Heat-bath dynamics of the paths of a 3-state Markov chain

A doubly infinite sequence of the letters a, b, c is a stationary Markov chain, whose transition matrix is [[3,1,1], [1,2,2], [0,3,2]]/5. At rate 1 each site is redrawn given all the others. Bound the generator's gap Δ in equilibrium.

All bounds are rounded outwards (lower ones down, upper ones up). The percentage width comes from the printed bounds, as does the percentage after “at least”, which is rounded down.

Minus the generator is H = Σhᵢ, with projectors hᵢ = 1 − (conditional average over site i). In each context, with a dot for that site, the odds of a:b:c are
9:1:0 in a·a
3:2:3 in a·b
3:2:2 in a·c
3:2:0 in b·a
1:4:6 in b·b
1:4:4 in b·c
0:1:1 in c·b
0:3:2 in c·c
Elsewhere its value is forced.
The moves connect all fillings of 2 or more sites, so only constants are invariant.

Path coupling gives Δ ≥ κ if a one-site difference between two copies always heals faster, by κ, than it spreads. The same update rule extends to forbidden configurations, so the copies may pass through those. The difference heals at rate 1, and spreads at the total variation by which it shifts a neighbour's law. When the site beyond is a, b, c, that is:
difference | left | right | worst total
a/b | 21/40, 6/11, 1/2 | 3/10, 25/88, 20/63 | 598/693
a/c | 33/70, 22/45, 2/5 | 9/10, 3/8, 3/7 | 25/18
b/c | 5/56, 10/99, 1/10 | 3/5, 3/22, 7/45 | 347/495
So κ = 1 − 25/18 = −7/18, which fails.

On 2 free sites (in parentheses) between fixed ones, the slowest blocks of H are
a(aa,ab,ba,bb,cb)a: [[8,−4,−4,0,0], [−36,61,0,−10,−15], [−36,0,52,−16,0], [0,−15,−24,54,−15], [0,−15,0,−10,25]]/40, characteristic polynomial x(x − 1)(x − 2)(400x² − 800x + 247), eigenvalues 0, (20 − 3√17)/20, 1, (20 + 3√17)/20, 2
b(aa,ab,ba,bb,cb)a: [[55,−11,−44,0,0], [−99,199,0,−40,−60], [−66,0,110,−44,0], [0,−10,−66,136,−60], [0,−10,0,−40,50]]/110, characteristic polynomial x(x − 1)(x − 2)(25x² − 50x + 13), eigenvalues 0, (5 − 2√3)/5, 1, (5 + 2√3)/5, 2
b(aa,ab,ac,ba,bb,bc,cb,cc)c: characteristic polynomial x(x − 2)³(6237x⁴ − 24948x³ + 36028x² − 22160x + 4851), eigenvalues 0, 0.534, 0.923, 1.08, 1.47, …
c(ba,bb,cb)a: [[4,−4,0], [−6,11,−5], [0,−5,5]]/10, characteristic polynomial x(10x² − 20x + 7), eigenvalues 0, (10 − √30)/10, (10 + √30)/10

A short certificate, checked exactly, is M = 0.68{h₁,h₂} + 0.32{h₂,h₃} + {h₁,h₃} + ΣᵢΣ_P aᵢ(P) Pᵢ ≥ 0, where h = ΣP, with one projector P for each context:
context | a₁, a₂, a₃ | 1 − Σa
a·a | 0, 0.75, 0.15 | 0.1
a·b, a·c | 0.38, 0.45, 0.07 | 0.1
b·a | 0.1, 0.5, 0.3 | 0.1
b·b | 0.62, 0.12, 0.16 | 0.1
b·c | 0.45, 0.25, 0.2 | 0.1
c·b | 0.2, 0.75, −0.05 | 0.1
c·c | 0.6, 0.2, 0.1 | 0.1
The anticommutators have total weight 1 at each distance up to 2, as in H², and farther terms commute and have products ≥ 0. So the translates of M add up to at most H² − 0.1H, and Δ ≥ 0.1.

The transfer matrix on a, b, c is [[3,1,1], [1,2,2], [0,3,2]]/5. From (x − 1)(25x² − 10x − 1) = 0 its top eigenvalue is 1, with left vector (3, 6, 5) and right (1, 1, 1). So P(aa) = 9/70, P(ab) = 3/70, P(ac) = 3/70, P(ba) = 3/35, P(bb) = 6/35, P(bc) = 6/35, P(cb) = 3/14, P(cc) = 1/7.

Upper bounds. A test function Σₓe^(ikx)uₓ gives Δ ≤ f/S, its Dirichlet form over its variance, per site. Below, [w] is 1 where the string w occurs and 0 elsewhere. For u = [a] at k = 0, f sums probability × rate × |change|² over one direction of each move that contributes: a(b→a)a 3/350 × 9/10 × 1; a(b→a)b 3/175 × 3/8 × 1; a(b→a)c 3/175 × 3/7 × 1; a(c→a)b 9/350 × 3/8 × 1; a(c→a)c 3/175 × 3/7 × 1; b(b→a)a 6/175 × 3/5 × 1; b(b→a)b 12/175 × 1/11 × 1; b(b→a)c 12/175 × 1/9 × 1; b(c→a)b 18/175 × 1/11 × 1; b(c→a)c 12/175 × 1/9 × 1. S is the Fourier sum of the covariances at all distances, and both come from unrounded values. The best few distinct bounds from each length of string, with k the best multiple of π/2 or π/3 for each u:
u | mean | covariance at distance 0, 1, … | k | S | f | Δ ≤
[a] | 3/14 | 33/196, 81/980, 39/980 | 0 | 669/1372 | 0.0899 | 0.185
[c] | 5/14 | 45/196, 3/196, 3/196 | 0 | 435/1372 | 0.1903 | 0.601
[a] − [b] | −3/14 | 117/196, 123/980, 363/4900 | 0 | 1551/1372 | 0.414 | 0.367
[a] − [c] | −1/7 | 27/49, 51/245, 129/1225 | 0 | 471/343 | 0.348 | 0.254
[aa] | 9/70 | 549/4900, 297/4900, 729/24500 | 0 | 0.348 | 0.0822 | 0.237
[ba] | 3/35 | 96/1225, −9/1225, −24/6125 | π/3 | 0.07870 | 0.05911 | 0.752
[aaa] | 27/350 | 0.0712, 0.0403, 0.0218 | 0 | 0.2369 | 0.07184 | 0.304
[baa] | 9/175 | 0.0488, −81/30625, −81/30625 | 0 | 0.03279 | 0.02455 | 0.749
Optimizing u on 2, 3, 4, 5, 6 sites (5, 13, 34, 89, 233 parameters, 0.2 s) gives Δ ≤ 0.177, 0.1689, 0.1677, 0.1674, 0.1672 at k = 0.

Lower bounds. Let εₘ be the least nonzero level of m consecutive terms with the worst fixed boundary. Terms more than 1 apart commute, so their products are ≥ 0, and ‖h‖ ≤ 1. Squaring the block and adding its translates, as Knabe did, then gives Δ ≥ (mεₘ − 1)/(m − 1). Gosset and Mozgunov's weights j(m + 1 − j) on the terms give (28/27)(ε₆ − 3/28) at m = 6. More flexibly, a semidefinite program makes Σᵢⱼhᵢhⱼ/(m − |i − j|) − γΣhᵢ/m + Y⊗1 − 1⊗Y ≥ 0 on the block, where Y acts on the excited states of m − 1 terms, within each class of strings that they connect. Over all translates Y cancels and only distant products are missing, so H² ≥ γH and Δ ≥ γ.
m | largest matrix | εₘ ≥ | that boundary | Knabe | Gosset–Mozgunov | unknowns in Y | γ | seconds
2 | 8 | 0.3071 | b…a | none | none | 16 | 0.0690 | 0.03
3 | 21 | 0.2367 | b…a | none | none | 155 | 0.136 | 0.06
4 | 55 | 0.2053 | b…a | none | 0.00630 | 1180 | 0.153 | 0.7
5 | 144 | 0.1875 | a…a | none | 0.0488 | 8394 | 0.1613 | 72
6 | 377 | 0.1761 | a…a | 0.0113 | 0.0715 | – | not run | 0.4

What mattered at m = 4. Each version of that inequality is limited by a worst block state (uncertified), whose products at distance 0, 1, … add up to about the best γ, in units of its energy. With Y = 0 it has 12, 32, 38, 18% of its energy on successive terms, whereas Y forces equal shares.
version | % of its energy in the leading contexts | products by distance | γ
Y = 0 | b·a: 37, b·b: 22, a·a: 19, a·b: 13, the rest: 9 | 1.000, −1.079, 0.034, 0.001 | none
no products beyond distance 1 | a·b: 34, a·a: 25, b·a: 17, a·c: 11, the rest: 13 | 1.0000, −0.9093 | 0.0906
full | a·b: 28, b·a: 19, a·a: 17, a·c: 17, the rest: 19 | 1.000, −0.880, 0.028, 0.006 | 0.153

So 0.1613 ≤ Δ ≤ 0.1672, a width of 3.5% of the upper bound. The level ε₆ exceeds Δ by at least 5.3%.